Frustrating spins 1/2 on a polyhedron of 6 triangles and 5 quadrilaterals

All 10 sites have spin s = 1/2. H = Σ J Sᵢ·Sⱼ over 19 bonds:
J = 1 on 1–2, 1–4, 1–7, 2–3, 2–8, 3–4, 5–6, 5–10, 6–7, 6–9, 7–8, 8–9, 9–10
J = x on 3–8, 3–10, 4–5, 4–7, 5–7, 8–10
As x rises from 0, bound the first point x* at which the ground state's total spin changes.

Bounds are rounded outwards (lower ones down, upper ones up), and the intercepts and slopes of the states' lines are rounded up.

Write H = A + xB. For x ≤ 0, Lieb–Mattis applies to the sublattices {1,3,6,8,10} and {2,4,5,7,9}, of spins 5×1/2 = 5/2 and 5×1/2 = 5/2, so S = 0. Let E be the lowest energy with S = 0, and F that of the other 5 sectors. Certified diagonalization (<0.1 s) gives, at x = 0:
S | multiplets | energy ≥ | slope ⟨B⟩ ≤
0 | 42 | −5.447 | 0.765
1 | 90 | −4.734 | 1.059
2 | 75 | −3.563 | 1.144
3 | 35 | −1.858 | 1.323
The 2 sectors left out have energy ≥ 0.440.

Split B into solvable pieces, with S(…) summing spins:
  0.5 S(3,8,10)² ≥ 0.5×(1/2)×(3/2) = 0.375; likewise S(4,5,7)²
Subtract the squares' s(s+1) terms, 3×0.75 = 2.25. So B ≥ 2×0.375 − 2.25 = −1.5. By Weyl, F ≥ −4.734 − 1.5x while E's state at x = 0 gives E ≤ −5.446 + 0.765x, so x* ≥ 0.712/2.265 ≥ 0.314.

E and F are concave, so they lie above their chords and below their states' lines ⟨A⟩ + x⟨B⟩. The spin holds while one of E's lines is under F's chords, and has changed once one of F's lines is under E's chords.
x = 2: E ≥ −6.843 with line −4.107 − 1.367x, and F ≥ −5.937 (S = 1) with line −3.167 − 1.384x.
  −5.446 + 0.765x minus F's chord is −0.712 at 0 and 2.021 at 2, so x* ≥ 2×0.712/2.733 ≥ 0.52.
x = 1: E ≥ −5.608 with line −4.625 − 0.982x, and F ≥ −4.729 (S = 1) with line −3.922 − 0.805x.
  [0, 1] is safe: at worst, where two of E's lines meet at 0.821/1.747, −5.086 < −4.732.
  [1, 2] is safe: at worst, where two of E's lines meet at 0.518/0.385, −5.946 < −5.147.

So S = 0 for every x up to 2, and x* is larger, if it exists. Classical spins start to cant near 0.167. Further diagonalization finds a ground state with S = 0 at x = 3, 5 and 10.